Barta bounds for the 6fσ level of KF²⁷⁺ at R = 1.5

An electron in ℝ³ has H = −½Δ − 19/r_A − 9/r_B in atomic units, with A and B fixed 1.5 apart. With ξ = (r_A+r_B)/1.5 and η = (r_B−r_A)/1.5, 6fσ is f(ξ)g(η), where f has 2 nodes and g has 3 nodes. We enclose its energy E without any integral.

Bounds are rounded outwards (lower ones down, upper ones up). Gaps come from the printed bounds.

For E = −(8/9)p², 2r_Ar_B(H−E) acts on fg as the sum of
X = −(ξ²−1)∂² − 2ξ∂ + p²(ξ²−1) − 42ξ and Y = −(1−η²)∂² + 2η∂ + p²(1−η²) − 15η.
X's third eigenvalue α and Y's fourth β grow with p and cancel at 6fσ, so α + β ≥ 0 at some p proves E ≥ −(8/9)p². Barta's inequality, applied between the nodes, keeps them within the ranges of Xf/f and Yg/g for trial functions with the right numbers of nodes. These ratios have poles unless Xf and Yg vanish at the nodes.

From below, take p = 3.68, t = (ξ−1)/(ξ+1) in [0,1), and f = (ξ+1)^(4.707) e^(−3.68ξ)h(t). Then Xf/f has the term (7.36×5.707 − 42)ξ ≥ 0.00352, and the rest is −39.3505 − 22.1558t − [t(1−t)²h″ + (1 − 7.306t − 8.414t²)h′]/h. Put h = (t−0.0637)(t−0.2662)exp(∫v dt) with v ≈ 0.4635 − 0.0979t, which makes Xf vanish at 0.0637 and 0.2662. That makes the rest
−20.3589 − 0.2811t + 0.9362t² − 0.7403t³ + 0.1100t⁴ − 0.0096t⁵,
whose turning and end values are −20.3589 at t = 0, −20.3834 at 0.19, −20.3217 at 0.80 and −20.3437 at 1. Adding the ξ term's 0.00352, α ≥ −20.380.
Put g = (η+0.458)(η−0.535)(η−0.919)exp(∫v dη) with v = ℓ + (η+0.458)(η−0.535)(η−0.919)(−0.027), where ℓ ≈ 1.8087 + 1.2343η − 0.4276η² has the least degree that makes Yg vanish at −0.458, 0.535 and 0.919. Then Yg/g = 13.5424 − 15η − 13.5424η² − (1−η²)(4.4884 + 3.6655η + 0.0097η² − 1.0902η³ + 0.0936η⁴ + 0.0216η⁵ + 0.0007η⁶) + 2η(1.8026 + 1.2390η − 0.4007η² − 0.027η³) − (−11.6362 − 14.6222η − 6.7255η² + 2.4577η³ + 0.162η⁴), the last bracket coming from differentiating the factor (η+0.458)(η−0.535)(η−0.919). That is
20.6902 − 0.4381η + 0.1398η² + 1.4966η³ − 0.3000η⁴ − 1.1118η⁵ + 0.0929η⁶ + 0.0216η⁷ + 0.0007η⁸,
whose turning and end values are 20.6553 at η = −1, 20.6053 at −0.89, 20.7981 at −0.36, 20.6066 at 0.31, 20.7373 at 0.80 and 20.5921 at 1. So β ≥ 20.592, α + β ≥ 0.212, and E ≥ −(8/9)(3.68)² ≥ −12.038. Here and below, coefficients are shown rounded, but each step and value uses the exact ones.

From above, take p = 3.65, and f = (ξ+1)^(4.753) e^(−3.65ξ)h(t). Then Xf/f has the term (7.3×5.753 − 42)ξ ≤ −0.0031, and the rest is −39.4499 − 22.5910t − [t(1−t)²h″ + (1 − 7.094t − 8.506t²)h′]/h. Put h = (t−0.0652)(t−0.27)exp(∫v dt) with v ≈ 0.4931 − 0.1485t, which makes Xf vanish at 0.0652 and 0.27. That makes the rest
−20.9019 + 0.0049t + 0.4159t² − 1.0787t³ + 0.1905t⁴ − 0.0220t⁵,
whose turning and end values are −20.9019 at t = 0, −20.8905 at 0.28 and −21.3913 at 1. Adding the ξ term's −0.0031, α ≤ −20.893.
Put g = (η+0.453)(η−0.534)(η−0.919)exp(∫v dη) with v = ℓ + (η+0.453)(η−0.534)(η−0.919)(−0.005), where ℓ ≈ 1.7945 + 1.2047η − 0.3737η² has the least degree that makes Yg vanish at −0.453, 0.534 and 0.919. Then Yg/g = 13.3225 − 15η − 13.3225η² − (1−η²)(4.4218 + 3.5866η + 0.1160η² − 0.9069η³ + 0.1239η⁴ + 0.0037η⁵ + (3×10⁻⁵)η⁶) + 2η(1.7934 + 1.2055η − 0.3687η² − 0.005η³) − (−11.6984 − 14.4008η − 6.5126η² + 2.2221η³ + 0.03η⁴)
= 20.5992 − 0.5991η − 0.0931η² + 1.5340η³ − 0.0479η⁴ − 0.9105η⁵ + 0.1238η⁶ + 0.0037η⁷ + (3×10⁻⁵)η⁸,
whose turning and end values are 20.5540 at η = −1, 20.5149 at −0.90, 20.7362 at −0.36, 20.4320 at 0.42, 20.6124 at 0.97 and 20.6102 at 1. So β ≤ 20.737, α + β ≤ −0.156, and E ≤ −(8/9)(3.65)² ≤ −11.84.

At p = 3.68, α's floor −20.380 becomes −25.52 with the node 0.0637 at 0.0537, −119.74 with the node 0.0637 at 0.0737, −78.85 with the node 0.2662 at 0.2562 and −22.62 with the node 0.2662 at 0.2762. At p = 3.68, β's floor 20.592 becomes 20.03 with the node −0.458 at −0.508, 19.67 with the node −0.458 at −0.408, 16.36 with the node 0.535 at 0.485, 13.19 with the node 0.535 at 0.585, 2.28 with the node 0.919 at 0.869, −18.68 with the node 0.919 at 0.969 and 20.570 without the coefficient −0.027. Without (ξ+1)^(4.707), Xf/f would fall like −34.64ξ and give no bound.

Tuning p, the nodes and the polynomials in the two exponents, of the listed degrees in t and η, gives these bounds on E. It starts from a fit to the finite-difference results below. The slack is how far the floors lie under α and β at the true p.
degrees | lower | upper | gap/(−E) | slack under α, β | time
2, 3 | −11.970 | −11.924 | 0.38% | 0.01, 0.05 | 0.2 s
2, 4 | −11.968 | −11.924 | 0.37% | 0.01, 0.05 | 0.2 s
3, 5 | −11.9521 | −11.9451 | 0.059% | 0.0001, 0.008 | 0.2 s
3, 6 | −11.9503 | −11.9489 | 0.012% | 0.0001, 0.002 | 0.1 s
4, 7 | −11.94993 | −11.94920 | 0.0061% | 3×10⁻⁵, 0.0009 | 0.2 s
5, 9 | −11.949657 | −11.949616 | 0.00034% | <10⁻⁶, 6×10⁻⁵ | 0.3 s
6, 11 | −11.9496376 | −11.9496364 | 1.0×10⁻⁵% | <10⁻⁶, 2×10⁻⁶ | 0.3 s

Finite differences, uncertified, give E ≈ −11.9496 and α = −β ≈ −20.61, with f vanishing at t ≈ 0.064 and 0.268 and g vanishing at η ≈ −0.458, 0.534 and 0.919.